Smearing bounds for a quantum plasma of four species

Point charges Z fill space on a rigid background of charge density −3/(4πr_s³), with Coulomb forces, in Hartree units. We bound the ground-state energy per particle, ε, at r_s = 0.015, 0.15, 1 and 8.

Species | Fixed share | Z | Mass | Statistics
A | 0.1 | 1 | 1 | Fermi, four flavours
B | 0.1 | 3 | 2 | Fermi, one flavour
C | 0.2 | 4 | 4 | Bose
D | 0.6 | 5 | 8 | Fermi, four flavours

Bounds are rounded outwards (lower ones down, upper ones up), and each species' trial energy is rounded up. Gaps come from the printed numbers.

Following Lieb and Narnhofer, smear each charge over a radius R, with a share Q(y) of it within yR. By Newton's theorem that lowers the repulsion, and with the self-energies Z²α/R added the electrostatic energy is positive. Here α = (1 + ∫₀¹Q²/y² dy)/2. The background costs ZβR²/(2r_s³) more, with β = ∫₀¹y² dQ. The best R = r_s∛(Zα/β) bounds the potential energy by −cZ^(5/3)/r_s, where c = (3/2)∛(α²β).

(a) The density ∝ (1 + 5y²)(1 − y⁵)/y has Q = (126/265)y² + (63/53)y⁴ − (36/265)y⁷ − (28/53)y⁹, so Q²/y² = (15876/70225)y² + (15876/14045)y⁴ + (3969/2809)y⁶ − (9072/70225)y⁷ − (11592/14045)y⁹ − (3528/2809)y¹¹ + (1296/70225)y¹² + (2016/14045)y¹⁴ + (784/2809)y¹⁶. Then 2α = 1 + 5292/70225 + 15876/70225 + 567/2809 − 1134/70225 − 5796/70225 − 294/2809 + 1296/912925 + 672/70225 + 784/47753 = 20599992/15519725, and β = 63/265 + 42/53 − 28/265 − 252/583 = 287/583. So ∛(α/β) = 1.105 and c ≤ 0.9012.

(b) The density ∝ (1 + 4y³)(1 − y³)/y² has Q = (28/33)y + (7/11)y⁴ − (16/33)y⁷, so Q²/y² = 784/1089 + (392/363)y³ − (455/1089)y⁶ − (224/363)y⁹ + (256/1089)y¹². Then 2α = 1 + 784/1089 + 98/363 − 65/1089 − 112/1815 + 256/14157 = 14838/7865, and β = 28/99 + 14/33 − 112/297 = 98/297. So ∛(α/β) = 1.419 and c ≤ 0.9970.

(c) The density ∝ (1 + 4y)(1 − y³)/y² has Q = (20/39)y + (40/39)y² − (5/39)y⁴ − (16/39)y⁵, so Q²/y² = 400/1521 + (1600/1521)y + (1600/1521)y² − (200/1521)y³ − (80/117)y⁴ − (1280/1521)y⁵ + (25/1521)y⁶ + (160/1521)y⁷ + (256/1521)y⁸. Then 2α = 1 + 400/1521 + 800/1521 + 1600/4563 − 50/1521 − 16/117 − 640/4563 + 25/10647 + 20/1521 + 256/13689 = 178606/95823, and β = 20/117 + 20/39 − 10/117 − 80/273 = 250/819. So ∛(α/β) = 1.451 and c ≤ 0.9637.

The uniform ball has α = β = 3/5 and c = 9/10, the best of these. Here ⟨Z^(5/3)⟩ = 0.1 + 0.1 × 6.24025 + 0.2 × 10.0794 + 0.6 × 14.6201 = 11.5120, which one radius for all would raise to ∛(⟨Z²⟩²⟨Z⟩) = ∛(19.2² × 4.2) = 11.5687. Ideal Fermi seas bound the kinetic energy by (0.1 × 0.0576090 + 0.1 × 0.0725827 + 0.6 × 0.0237776)/r_s² = 0.0272857/r_s². From above, fermions take the best of a Fermi sea, a polarized one and a polarized determinant of Gaussians on a bcc lattice while bosons take a Bogoliubov state or a bcc crystal of Gaussians. The species are either mixed but independent, or apart in neutral domains, and the table has each one's energy per particle.

r_s | 0.015 | 0.15 | 1 | 8
ε ≥, uniform balls of one radius | −572.9 | −68.20 | −10.39 | −1.302
ε ≥, (a) | −570.4 | −67.96 | −10.35 | −1.297
ε ≥, (b) | −643.9 | −75.31 | −11.46 | −1.435
ε ≥, (c) | −618.4 | −72.75 | −11.07 | −1.387
ε ≥, uniform balls with R ∝ ∛Z | −569.5 | −67.86 | −10.34 | −1.295
A mixed | 249.1 (sea) | 1.87 (sea) | −0.04 (sea) | −0.021 (crystal)
B mixed | 223.0 (sea) | −7.07 (crystal) | −1.82 (crystal) | −0.268 (crystal)
C mixed | −124.3 (Bogoliubov) | −23.33 (crystal) | −4.54 (crystal) | −0.620 (crystal)
D mixed | −236.6 (polarized) | −60.77 (crystal) | −10.70 (crystal) | −1.418 (crystal)
ε ≤, mixed | −119.6 | −41.64 | −7.51 | −1.003
A apart | 3069.5 (sea) | 28.52 (sea) | 0.34 (sea) | −0.045 (crystal)
B apart | 1633.8 (sea) | −5.27 (sea) | −3.75 (crystal) | −0.617 (crystal)
C apart | −206.3 (Bogoliubov) | −34.46 (crystal) | −7.52 (crystal) | −1.062 (crystal)
D apart | −229.3 (polarized) | −66.84 (crystal) | −11.91 (crystal) | −1.584 (crystal)
ε ≤, apart | 291.5 | −44.67 | −8.99 | −1.229
best gap/(0.9⟨Z^(5/3)⟩/r_s) | 65% | 34% | 13% | 5.1%

With each species in its own neutral domain, the kinetic bound becomes 0.129623/r_s², so ε ≥ −114.7 at r_s = 0.015. That exceeds the upper bound, so there they don't separate in that way.